Squares of spin sums for a Heisenberg magnet on a graph of six sites and twelve bonds

Site i has spin sᵢ and spin vector Sᵢ (ħ = 1). Enclose the lowest eigenvalue E₀ of
  (a) H = S₁·S₂ + S₁·S₃ + S₂·S₃ + S₂·S₄ + S₂·S₅ + S₂·S₆ + S₃·S₄ + S₃·S₅ + S₃·S₆ + S₄·S₅ + S₄·S₆ + S₅·S₆, with all spins 7/2
  (b) H = 2S₁·S₂ + 2S₁·S₃ + 2S₂·S₃ + 2S₂·S₄ + 2S₂·S₅ + 2S₂·S₆ + 2S₃·S₄ + 2S₃·S₅ + 2S₃·S₆ + 2S₄·S₅ + S₄·S₆ + 2S₅·S₆, with all spins 2

Bounds are rounded outwards (lower ones down, upper ones up). Percentages come from the rounded numbers as printed, and those for product states are rounded up.

(a) Each Sᵢ² is a number, so any diagonal may be added to the matrix of couplings. The diagonal (2, 2, 2, 1, 1, 1) makes it positive semidefinite:
  2H + 2S₁² + 2S₂² + 2S₃² + S₄² + S₅² + S₆² = (1/2)(2S₁ + S₂ + S₃)² + (S₂ + S₃ + S₄ + S₅ + S₆)² + (1/2)(S₂ − S₃)².
So E₀ ≥ −[2·(63/4) + 2·(63/4) + 2·(63/4) + 63/4 + 63/4 + 63/4]/2 = −567/8 = −70.875. Not every square can vanish:
  (2S₁ + S₂ + S₃)² ≥ 7. With A = S₁ and B = S₂ + S₃ it equals 2(A + B)² + 2A² − B², which is least when A + B, A and B have the spins 5/2, 7/2 and 6.
  (S₂ + S₃ + S₄ + S₅ + S₆)² ≥ 3/4, as its spin is at least 1/2.
  (S₂ − S₃)² ≥ 7. With A = S₂ and B = S₃ it equals −(A + B)² + 2A² + 2B², which is least when the spins are 7, 7/2 and 7/2.
This adds [(1/2)·7 + 3/4 + (1/2)·7]/2, and E₀ ≥ −67.

For an upper bound, take coherent spins in a plane, with sites 1 to 6 at 0°, 180°, 180°, 0°, 300°, 60°. Each bond gives its coupling times sᵢsⱼ times a cosine. Leaving out any zeros, ⟨H⟩ = (49/4)·(−1) + (49/4)·(−1) + 49/4 + (49/4)·(−1) + (49/4)·(−1/2) + (49/4)·(−1/2) + (49/4)·(−1) + (49/4)·(−1/2) + (49/4)·(−1/2) + (49/4)·(1/2) + (49/4)·(1/2) + (49/4)·(−1/2) = −441/8 = −55.125. For classical vectors of lengths sᵢ the same identity gives H ≥ −441/8, so this is a classical ground state.

To do better, take the state with
  S₁ + S₆ (spin 7) and S₂ + S₃ (spin 7) coupled to spin 0, with scalar product −56
  the singlet S₄·S₅ = −63/4
In a group of sites at its largest spin p, Sᵢ acts as sᵢ/p times the group's spin, and an inner bond gives sᵢsⱼ. A bond between separate factors of the state gives ⟨Sᵢᶻ⟩⟨Sⱼᶻ⟩. This gives ⟨H⟩ = −14 − 14 + 49/4 − 14 − 14 − 63/4 = −119/2 = −59.5.

Hence −67 ≤ E₀ ≤ −59.5, a gap of 13% of the trial energy's depth below the spectrum's mean (at 0).

(b) The diagonal (4, 4, 4, 3, 2, 3) makes the couplings positive semidefinite:
  2H + 4S₁² + 4S₂² + 4S₃² + 3S₄² + 2S₅² + 3S₆² = (2S₁ + S₂ + S₃)² + 2(S₂ + S₃ + S₄ + S₅ + S₆)² + (S₂ − S₃)² + (S₄ − S₆)².
So E₀ ≥ −[4·6 + 4·6 + 4·6 + 3·6 + 2·6 + 3·6]/2 = −60. Also
  (2S₁ + S₂ + S₃)² ≥ 4. With A = S₁ and B = S₂ + S₃ it equals 2(A + B)² + 2A² − B², which is least when the spins are 1, 2 and 3.
  (S₂ − S₃)² ≥ 4. With A = S₂ and B = S₃ it equals −(A + B)² + 2A² + 2B², which is least when the spins are 4, 2 and 2.
  (S₄ − S₆)² ≥ 4. With A = S₄ and B = S₆ it equals −(A + B)² + 2A² + 2B², which is least when the spins are 4, 2 and 2.
This adds [4 + 4 + 4]/2, and E₀ ≥ −54.

For an upper bound, take coherent spins in a plane, with sites 1 to 6 at 0°, 180°, 180°, 30°, 300°, 30°. Then ⟨H⟩ = 8·(−1) + 8·(−1) + 8 + 8·(−√3/2) + 8·(−1/2) + 8·(−√3/2) + 8·(−√3/2) + 8·(−1/2) + 8·(−√3/2) + 4 = −12 − 16√3 ≤ −39.7128. For classical vectors the same identity gives H ≥ −40, so no product state is more than 0.8% deeper.

To do better, take the state with
  S₁ + S₄ + S₆ (spin 6) and S₂ + S₃ + S₅ (spin 6) coupled to spin 0, with scalar product −42
This gives ⟨H⟩ = 2·(−14/3) + 2·(−14/3) + 2·4 + 2·(−14/3) + 2·4 + 2·(−14/3) + 2·(−14/3) + 2·4 + 2·(−14/3) + 2·(−14/3) + 4 + 2·(−14/3) = −140/3 ≤ −46.6666.

Hence −54 ≤ E₀ ≤ −46.6666, a gap of 16% of the trial energy's depth below the spectrum's mean (at 0). Numerically (uncertified) E₀ ≈ −50.0000, so the lower bound has 55% of the slack.